Bounds on ground-state correlations in the Hubbard model with exchange on the ladder with unequal legs at n = 1

Spin-½ electrons move on an infinite one-dimensional lattice with sites A and B in each cell. Each cell's bonds, with the far end's cell offset in brackets, are of three types:
  α (one leg): A–A(1), with t = 1, J = −0.4
  β (the other leg): B–B(1), with t = 0.7, J = −0.2
  γ (rungs): A–B, with t = 0.25, J = −0.03
Each site has three bonds.

  H = Σ_bonds [−t T_ij + J S_i·S_j] + Σ_sites (U/2) q_i²,

with T_ij = Σ_σ (c†_iσ c_jσ + h.c.), q_i = n_i − 1 and S_i the spin at i. Here U = 1. There is n = 1 electron per site, and e is the ground-state energy per site. What can be proved about ⟨q(A0)²⟩ and ⟨T(A0,B0)⟩ and about other local means, in any ground state averaged over the translations and point symmetries of H? Sites are named by position, so B1 is site B of cell 1.

Bounds and proved ranges are rounded outwards (lower ends down, upper ends up). Percentages and ratios come from the printed numbers.

Averaging also over spin rotations and the particle–hole symmetry changes none of the means bounded here. The state's expectation values (moments) have the given density, and obey four more kinds of constraint. Minimizing and maximizing a mean over all symmetric moments that do so is a semidefinite program, whose dual certifies the range.

Positivity: ⟨O†O⟩ ≥ 0 for every O on one bond, and for all linear combinations of the following. Operators are taken from windows: those of radius 0 to 5, counted in bonds, around the sites B0 B1 hold 2, 6, 10, 14, 18 and 22 sites. The largest supplies c_i; b_i. That of radius 1 supplies S_i; {n_i, n_i²}; c_i c_i; c†_i c_j; c_i c_j; q_i c_j; S_i c_j; c†_i c_j c_j; S_i S_j; S_i c_l; q_i c_l. Here a pair i, j is a bond; l is two bonds from i; b_iσ = (2n_i,−σ − 1)c_iσ. Adjoints and all spin components are included. Positivity is also imposed for all O on the sites A0 B0 A1 B1. These involve 847 moments and give e ≥ −0.8328.

Energy: a ground state lies below every trial state. Uncorrelated sites, filled at random so as to minimize just the on-site terms, have energy 0. A Hartree–Fock state with no appreciable local spins and about equal densities on equivalent sites gives e ≤ −0.7994. Matrix-product states of bond dimension 16, 40 and 100 give e ≤ −0.7576, −0.7869 and −0.8035. So the moments' energy is held below −0.8035.

Stationarity: ⟨[H, O]⟩ = 0 for every number-conserving O. A search among O of low degree gave 13 independent equations with no new moments, raising the bound to −0.8327.

Stability: the state is a ground state of H − μN for some chemical potential μ, so ⟨O†[H − μN, O]⟩ ≥ 0. This is imposed for linear combinations of one-site operators from the window of radius 1. Particle–hole symmetry allows μ = 0, so they may add or remove particles. For Hermitian O it is the sum rule ⟨[O, [H, O]]⟩ ≥ 0:
  O = q(A0) gives 0.25⟨T(A0,B0)⟩ + 2⟨T(A0,A1)⟩ ≥ 0;
  O = Sᶻ(A0) gives 0.0625⟨T(A0,B0)⟩ + 0.02⟨S(A0)·S(B0)⟩ + 0.5⟨T(A0,A1)⟩ + (8/15)⟨S(A0)·S(A1)⟩ ≥ 0.

The table has the proved ranges as constraints are added, and then as some are weakened again.
constraints | ⟨q(A0)²⟩ | ⟨T(A0,B0)⟩ | seconds
single bonds and energy | 0.030 to 0.953 | −2.000 to 2.000 | 0.1
positivity and energy | 0.301 to 0.582 | −0.106 to 0.531 | 5
+ stationarity | 0.303 to 0.580 | −0.105 to 0.529 | 5
+ stability | 0.303 to 0.580 | −0.105 to 0.529 | 5
no energy ceiling | 0.116 to 0.694 | −0.387 to 0.860 | 5
no energy ceiling and no stability | 0.000 to 1.000 | −1.652 to 1.710 | 4
For ⟨q(A0)²⟩, stationarity narrows the range by 1.4%. With no ceiling it is 2.1 times as wide, and there stability cuts 42% of the range. For ⟨T(A0,B0)⟩, stationarity narrows the range hardly at all. With no ceiling it is 2.0 times as wide, and there stability cuts 63% of the range.

With all constraints, and P_ij = c†_i↑ c†_i↓ c_j↓ c_j↑ + h.c., the proved ranges are these, beside uncertified values.
mean | bonds apart | proved range | best trial state | mean field
⟨q(A0)²⟩ | 0 | 0.303 to 0.580 | 0.454 | 0.500
⟨q(B0)²⟩ | 0 | 0.330 to 0.492 | 0.416 | 0.500
⟨T(A0,B0)⟩ | 1 | −0.105 to 0.529 | 0.206 | 0.190
⟨T(B0,B1)⟩ | 1 | 1.074 to 1.275 | 1.217 | 1.257
⟨T(A0,A1)⟩ | 1 | 1.123 to 1.295 | 1.239 | 1.261
⟨S(A0)·S(B0)⟩ | 1 | −0.176 to 0.093 | −0.008 | −0.003
⟨S(B0)·S(B1)⟩ | 1 | −0.285 to −0.092 | −0.180 | −0.148
⟨S(A0)·S(A1)⟩ | 1 | −0.287 to −0.066 | −0.160 | −0.149
⟨S(A0)·S(B1)⟩ | 2 | −0.146 to 0.090 | 0.005 | 0.000
⟨q(B0) q(B1)⟩ | 1 | −0.242 to −0.068 | −0.153 | −0.198
⟨q(A0) q(B0)⟩ | 1 | −0.137 to 0.129 | −0.005 | −0.005
⟨q(A0) q(A1)⟩ | 1 | −0.375 to −0.050 | −0.170 | −0.199
⟨q(A0) q(B1)⟩ | 2 | −0.117 to 0.116 | −0.001 | 0.000
⟨q(B0) q(B2)⟩ | 2 | −0.125 to 0.082 | −0.015 | 0.000
⟨P(A0,B0)⟩ | 1 | −0.133 to 0.139 | 0.005 | 0.005
⟨P(A0,A1)⟩ | 1 | 0.052 to 0.341 | 0.169 | 0.199

The sign of the spin correlation is antiferromagnetic for ⟨S(B0)·S(B1)⟩ and ⟨S(A0)·S(A1)⟩, and left open for ⟨S(A0)·S(B0)⟩ and ⟨S(A0)·S(B1)⟩. The ranges exclude the mean-field value of ⟨q(B0)²⟩. The energy itself is known to 3.6% of the 0.8035 gained over the uncorrelated sites: −0.8327 ≤ e ≤ −0.8035.